Two coupled potential curves

(a) A particle on the line with two internal states has H = −d²/dx² + [[V₁, C], [C, V₂]] (ħ²/2m = 1), with V₁ = x² + 4x, V₂ = x² − 2x and C = 2x. Enclose its lowest energy E₀.
(b) As in (a), with V₂ = x² − 2x + 1.
(c) As in (a), with V₂ = x² − 2x + 4.

Bounds are rounded outwards (lower ones down, upper ones up). Gaps and percentages come from the rounded numbers as printed.

(a) Each channel obeys −d²/dx² ≥ W′ − W² with a W of its own. So with Uᵢ = Vᵢ + Wᵢ′ − Wᵢ², H ≥ E if U₁ > E and (U₁ − E)(U₂ − E) ≥ C² everywhere.

Take W₁ = W₂ = x/2 + 1, and E = −5. Then
  U₁ − E = 3x²/4 + 3x + 9/2 = (3/4)(x + 2)² + 3/2
  U₂ − E = 3x²/4 − 3x + 9/2
  (U₁ − E)(U₂ − E) − C² = 9x⁴/16 − 25x²/4 + 81/4 = (9/16)(x² − 6)² + x²/2
so E₀ ≥ −5.

Take W₁ = 4x/5 + 9/5 and W₂ = x/5 + 2/5, and E = −23/5. Then
  U₁ − E = 9x²/25 + 28x/25 + 54/25 = (9/25)(x + 14/9)² + 58/45
  U₂ − E = 24x²/25 − 54x/25 + 116/25
  (U₁ − E)(U₂ − E) − C² = 216x⁴/625 + 186x³/625 − 1672x²/625 + 332x/625 + 6264/625 = (216/625)(x² + 31x/72 − 14/3)² + (24/65)(x + 13/5)² + 4567x²/39000
so E₀ ≥ −23/5 = −4.6.

Upper bound. Put exp(−a(x − bᵢ)²/2) in channel i, with overlap exp(−a(b₁ − b₂)²/4). For a = 1, b₁ = −7/3 and b₂ = −7/3, the channels' energies are 1/2 + 1/2 − 35/9 = −26/9 and 1/2 + 1/2 + 91/9 = 100/9, and their coupling is −14/3. So E₀ ≤ 37/9 − √(7² + 196/9) = 37/9 − 7√13/3 < −4.3018.

So −4.6000 ≤ E₀ ≤ −4.3018, a gap of 30% of the height above the lower adiabatic curve's minimum (1.00). Numerically (uncertified) E₀ ≈ −4.30278. On the same scale the lower bounds −5.0000 and −4.6000 miss it by 70% and 30%, and the upper by 0.098%.

(b) Take W₁ = W₂ = 2x/5 + 1, and E = −5. Then
  U₁ − E = 21x²/25 + 16x/5 + 22/5 = (21/25)(x + 40/21)² + 142/105
  U₂ − E = 21x²/25 − 14x/5 + 27/5
  (U₁ − E)(U₂ − E) − C² = 441x⁴/625 + 42x³/125 − 591x²/125 + 124x/25 + 594/25 = (441/625)(x² + 5x/21 − 4)² + (548/625)(x + 985/274)² + 97553/85625
so E₀ ≥ −5.

Take W₁ = 7x/8 + 2 and W₂ = x/8 + 1/4, and E = −71/16. Then
  U₁ − E = 15x²/64 + x/2 + 21/16 = (15/64)(x + 16/15)² + 251/240
  U₂ − E = 63x²/64 − 33x/16 + 11/2
  (U₁ − E)(U₂ − E) − C² = 945x⁴/4096 + 9x³/1024 − 2509x²/1024 + 11x/256 + 231/32 = (945/4096)(x² + 2x/105 − 16/3)² + (191/17920)(x + 805/191)² + 45661/97792
so E₀ ≥ −71/16 = −4.4375.

For a = 1, b₁ = −7/3 and b₂ = −7/3, the channels' energies are 1/2 + 1/2 − 35/9 = −26/9 and 1/2 + 1/2 + 100/9 = 109/9, and their coupling is −14/3. So E₀ ≤ 83/18 − √((15/2)² + 196/9) = −38/9 < −4.2222.

So −4.4375 ≤ E₀ ≤ −4.2222, a gap of 22% of the height above the lower adiabatic curve's minimum (1.00). Numerically (uncertified) E₀ ≈ −4.22365. On the same scale the lower bounds −5.0000 and −4.4375 miss it by 78% and 21%, and the upper by 0.15%.

(c) Take W₁ = W₂ = x/2 + 1, and E = −14/3. Then
  U₁ − E = 3x²/4 + 3x + 25/6 = (3/4)(x + 2)² + 7/6
  U₂ − E = 3x²/4 − 3x + 49/6
  (U₁ − E)(U₂ − E) − C² = 9x⁴/16 − 15x²/4 + 12x + 1225/36 = (x + 7/3)²[(9/16)(x − 7/3)² + 9/4] + (1/8)(x + 6)² + 29/48
so E₀ ≥ −14/3 > −4.6667.

Take W₁ = 11x/12 + 2 and W₂ = x/4 + 1/3, and E = −17/4. Then
  U₁ − E = 23x²/144 + x/3 + 7/6 = (1/42)(x + 7)² + 137x²/1008
  U₂ − E = 15x²/16 − 13x/6 + 151/18
  (U₁ − E)(U₂ − E) − C² = 115x⁴/768 − 29x³/864 − 1483x²/648 + 29x/108 + 1057/108 = (115/768)(x² − 116x/1035 − 8)² + 23557x²/223560 + 11/54
so E₀ ≥ −17/4 = −4.25.

For a = 1, b₁ = −7/3 and b₂ = −7/3, the channels' energies are 1/2 + 1/2 − 35/9 = −26/9 and 1/2 + 1/2 + 127/9 = 136/9, and their coupling is −14/3. So E₀ ≤ 55/9 − √(9² + 196/9) = 55/9 − 5√37/3 < −4.0268.

So −4.2500 ≤ E₀ ≤ −4.0268, a gap of 22% of the height above the lower adiabatic curve's minimum (0.996). Numerically (uncertified) E₀ ≈ −4.03299. On the same scale the lower bounds −4.6667 and −4.2500 miss it by 64% and 22%, and the upper by 0.62%.